He₂³⁺ along a magnetic field of 2.4e8 T

Nuclei of charges 2 and 2 are fixed on the z axis at −0.1 and 0.1, at distances r₁ and r₂ from the electron. In atomic units the nonrelativistic electron has H = ½(p + A)² − 500 − 2/r₁ − 2/r₂, with A = 500(−y, x, 0), so B = 1000, and the lowest Landau level is at 0. In the 3D continuum, enclose E, the second level with L_z = 0.

Bounds, including those on constants and percentages, are rounded outwards (lower ones down, upper ones up), as are the least and greatest depths. Gaps and percentages come from the printed numbers.

The Landau level n costs 1000n. Let Vₙ(z) be the attraction's element between levels 0 and n. A unit charge at the origin has V₀ = √500·g, with ζ = √500·|z| and g = √π exp(ζ²) erfc ζ. That peaks at √(500π) ≤ 39.7, where (Vₙ/V₀)² = 1/4, 9/64 and 25/256 for n = 1, 2, 3, and falls as 1/|z| − 0.001/|z|³. On n ≥ 1, a computed matrix norm gives 1/r ≤ 1.61n√B, so the attraction uses at most 4·1.61/√1000 ≤ 0.21 of those levels' cost. Completing the square on them puts E between the second levels of the 1D wells V₀ (of all the nuclei) and
  W = V₀ + Y/0.79,  Y = Σ Vₙχₙ over all n ≥ 1.
Freezing z gives χₙ = Vₙ/(1000n), and Schur's test allows the smoothed χₙ = (1000n + ½p_z²)⁻¹Vₙ. The table's Y is summed from unrounded Vₙ.
z | axial attraction | V₀ | V₁ | V₂ | frozen Y | smoothed Y
0 | 40.0 | 36.8 | 2.57 | 0.44 | 0.0067 | 0.010
0.1 | ∞ | 89.0 | 39.9 | 30 | 2.8 | 1.4
0.11 | 210 | 72.0 | 24.6 | 16 | 0.82 | 0.64
0.12 | 109 | 59.9 | 15.9 | 8.5 | 0.30 | 0.31
0.14 | 58.3 | 44.5 | 7.35 | 2.8 | 0.059 | 0.080
0.18 | 32.1 | 29.2 | 2.19 | 0.47 | 0.0049 | 0.0078
0.3 | 15.0 | 14.7 | 0.248 | 0.014 | 6.2e-5 | 7.3e-5
0.9 | 4.50 | 4.49 | 0.00586 | 2.4e-5 | 3.4e-8 | 3.5e-8

The nodes of u″ = −q²u, q² = 2(depth + ε), count the levels below ε. Take ε = −17.5 with the frozen W's greatest depth in each step, and ε = −7.6 with V₀'s least. Start from u(0) = 0, by symmetry, and carry q and u′/u unrounded.
z | greatest | q | final u′/u | least | q | final u′/u
0 to 0.08 | 62.3 | 9.47 | 10.0 | 36.8 | 7.64 | 10.9
0.08 to 0.1 | 92.6 | 12.3 | 5.77 | 61.7 | 10.4 | 7.13
0.1 to 0.11 | 92.6 | 12.3 | 4.03 | 71.9 | 11.3 | 5.45
0.11 to 0.13 | 73.1 | 10.5 | 1.63 | 51.1 | 9.33 | 3.32
0.13 to 0.15 | 51.4 | 8.23 | 0.258 | 39.3 | 7.96 | 1.91
0.15 to 0.17 | 39.5 | 6.63 | −0.624 | 31.9 | 6.97 | 0.901
0.17 to 0.21 | 32.1 | 5.40 | −1.86 | 23.3 | 5.60 | −0.363
0.21 to 0.25 | 23.4 | 3.44 | −2.52 | 18.4 | 4.65 | −1.26
0.25 to 0.32 | 18.5 | 1.41 | −3.23 | 13.6 | 3.46 | −2.32
0.32 to 0.45 | 13.7 | 2.76i | −3.83 | 9.27 | 1.83 | −3.99
Beyond 0.45 the depths 9.31 and 0 add a node if u′/u < −4.05 and −3.90. With 0 and 1 nodes in z > 0, −17.5 ≤ E ≤ −7.6.

With fine steps, and χ₁ to χ_N smoothed and used in the trial f(z)(|0⟩ + Σχₙ|n⟩):
N | lower | upper | gap/binding | seconds
0 | −12.42 | −12.27 | 1.2% | 0.5
1 | −12.391 | −12.333 | 0.47% | 0.5
3 | −12.385 | −12.348 | 0.30% | 0.5
10 | −12.382 | −12.353 | 0.23% | 0.5
40 | −12.382 | −12.354 | 0.23% | 0.6
Relative gaps use the electron's binding energy at the best upper bound, 12.354, or about 336 eV. The adiabatic approximation, which keeps V₀ alone, has its level between −12.281 and −12.279. So the fine steps account for a gap of at most 0.017%, and that approximation misses between 0.59% and 0.84% of the binding.

The adiabatic state has ⟨V₀⟩ ≈ 26.0 and √⟨z²⟩ ≈ 0.322 (uncertified), and rms distance from the axis √(2/1000) ≈ 0.0447.

At spacing R the nuclei repel with 4/R:
R | E from | to | total from | to
0.05 | −7.53 | −7.51 | 72.47 | 72.49
0.1 | −8.46 | −8.45 | 31.54 | 31.55
0.15 | −10.15 | −10.12 | 16.51 | 16.55
0.2 | −12.39 | −12.35 | 7.61 | 7.65
0.3 | −16.79 | −16.74 | −3.46 | −3.40
0.4 | −19.68 | −19.62 | −9.68 | −9.62
0.8 | −22.30 | −22.25 | −17.30 | −17.25
These points don't bracket a minimum. A lone He⁺ with L_z = 0 has its lowest level between −20.29 and −20.26, below every total here.